Second-order bounds on the spin population of V in quintet VF

VF has a bond of 1.79 Å, with z pointing from V to F. Ĥ is the Coulomb Hamiltonian of 12 electrons (20 more are frozen) in 10 orbitals: 7σ² 8σ² 3π⁴ 9σ¹ 4π¹ 1δ² of Hartree–Fock (ROHF) in def2-TZVP, and the 2 virtual combinations closest to the MINAO space. The open π shell mixes σ with δ, and labels give the larger part. Its rounded integrals define a finite-basis problem, not the continuum one. Energies are in Eh, with totals counted from E(ROHF) = −1042.424 Eh. The spin-averaged Fock levels are 7σ −1.463 (94% on F), 8σ −0.592 (94% on F), 3π −0.569/−0.562, 9σ −0.109 (99% on V), 4π −0.085/0.229, 1δ −0.080/−0.075 and 10σ 0.264 (94% on V). Percentages are uncertified weights of orbitals on atoms and, below, of vectors in excitations i → a of the ROHF determinant (only the largest are listed).

ψ is the lowest of 2060 ⁵B₁ states (in C₂v), and A is the spin population of V, n↑ − n↓ on that atom for the largest S_z. Operators are projected on these states. Atomic orbitals are the valence MINAO functions, projected on the active orbitals and Löwdin-orthogonalized. Enclose ⟨A⟩ in ψ with a width quadratic in the error of the trial states φ: configuration interaction truncated by excitation rank. A sharp floor under the second level may be used. Bounds are rounded outwards. Widths are taken from the printed bounds; other table entries, intermediate steps and diagnostics use unrounded values.

As exceptions, shares of the width and ratios quoted in the text come from the printed numbers. The bound s on the sine of φ's angle to ψ is rounded up.

The one-electron matrix of n↑ has the rounded eigenvalues 0 (×4), 1 (×6). Filling the unrounded ones from either end with 8 up spins and 4 down spins gives A₋ = 0 ≤ A ≤ A₊ = 6. The second ⁵B₁ level (93% 1δ → 10σ), rounded down, is β = 0.061. A verified Cholesky factorization of Ĥ − β plus a rank-one term proves that only ψ lies below it (this step needs the whole matrix, and is not timed below). Let E and a be the means in φ, r = (Ĥ − E)φ, σ = ‖r‖ and f = (A − a)φ. By Temple and Eckart, the sine of φ's angle to ψ is at most s = σ/√(σ² + (β − E)²).

For x ⊥ φ, subtracting [Ĥ, |x⟩⟨φ| − |φ⟩⟨x|] from A leaves ⟨A⟩ unchanged since ψ is an eigenstate (the hypervirial theorem). In φ, the mean becomes a′ = a − 2⟨r, x⟩ and the spread ρ = ‖f − Kx‖, where K is Ĥ − E projected off φ. Splitting ψ along and across φ then puts ⟨A⟩ between a′ ∓ 2sρ + s²(A∓ − a′ ∓ 2σ‖x‖), and solving Kx ≈ f removes the term linear in s.

CISDT has E = −0.0065 and σ = 0.005848, so s = 0.005848/√(0.005848² + 0.0675²) ≈ 0.0864. It has a = 3.9647, ‖f‖ = 0.4237 and ⟨r, f⟩ = −8.06×10⁻⁶. On f, K has mean 0.67886 and root mean square 0.78505, so the best multiple is x = (0.67886/0.78505²) f = 1.10 f, with ρ = 0.4237×√(1 − (0.67886/0.78505)²) ≈ 0.213. With x minimizing ρ among m vectors f, Kf, …:
m | ms | ρ | ‖x‖ | a′ | 2sρ | lower | upper
0 | – | 0.424 | 0 | 3.9647 | 0.0732 | 3.86 | 4.06
1 | 14 | 0.213 | 0.467 | 3.9647 | 0.0367 | 3.89 | 4.02
2 | 26 | 0.102 | 0.718 | 3.9646 | 0.0175 | 3.917 | 3.998
4 | 39 | 0.0476 | 0.800 | 3.9646 | 0.00821 | 3.926 | 3.989
8 | 53 | 0.0309 | 0.831 | 3.9646 | 0.00534 | 3.929 | 3.986
16 | 72 | 0.00975 | 0.913 | 3.9646 | 0.00168 | 3.933 | 3.982
32 | 100 | 0.00140 | 0.939 | 3.9646 | 0.000242 | 3.934 | 3.981

At m = 16 the bounds are 3.9646 − 0.00168 − 0.00745×(3.965 + 0.011) and 3.9646 + 0.00168 + 0.00745×(2.035 + 0.011). The two terms in ρ are then 6.9% of the width, against 73% at m = 0. The last x is 35% 3π → 4π, 28% 8σ → 10σ and 25% 1δ → 10σ, and its largest contributions to a′ − a are −5.6×10⁻⁵ (8σ 3π 1δ → 4π 10σ²) and −1.3×10⁻⁵ (8σ 3π → 4π 10σ).

Diagonalization gives 3.964628, from which these errors are counted. Each row uses the first m within 15% of its best width, and the last column divides its width by 0.0189, the distance from ROHF's 3.9457 to the uncertified true 3.9646 (A₋ or A₊ marks a bound no better than that):
φ | dimension | σ | s | error of a | of the last a′ | width at m = 0 | m used | lower | upper | relative width
ROHF | 1 | 0.0856 | 0.815 | −0.019 | 0.00074 | 5.4 | 1 | 0.9 | 5.7 | 250
CIS | 23 | 0.0857 | 0.813 | −0.0022 | 0.0018 | 5.4 | 1 | 0.9 | 5.7 | 250
CISD | 204 | 0.0322 | 0.433 | 0.00013 | 4.3×10⁻⁵ | 2.0 | 4 | 3.1 | 4.5 | 74
CISDT | 842 | 0.00585 | 0.0864 | 7.9×10⁻⁵ | 9.2×10⁻⁶ | 0.20 | 16 | 3.933 | 3.982 | 2.6
CISDTQ | 1661 | 0.000196 | 0.00291 | −2.0×10⁻⁸ | <10⁻⁸ | 0.0051 | 32 | 3.964586 | 3.964653 | 0.0035

From CIS to CISDTQ, s falls 280-fold, the plain width 1100-fold and the corrected one 72000-fold. The ROHF value, 3.9456538, is first excluded by CISDTQ, and that proves that correlation in this space raises ⟨A⟩ by 0.018932 to 0.019000. ⟨A⟩ is positive, as ROHF is the first to prove. Of the uncertified shift, 0.0189, changes of spin occupation (chiefly 1δ −0.024 and 10σ +0.025) supply −0.0009. The other 0.0198 is off-diagonal, A_pq times the spin density matrix, with its largest terms from 8σ–10σ (2×0.186×0.0282 ≈ 0.010), 3π–4π (2×0.170×0.0230 ≈ 0.0078) and 1δ–10σ (2×0.0348×0.0487 ≈ 0.0034).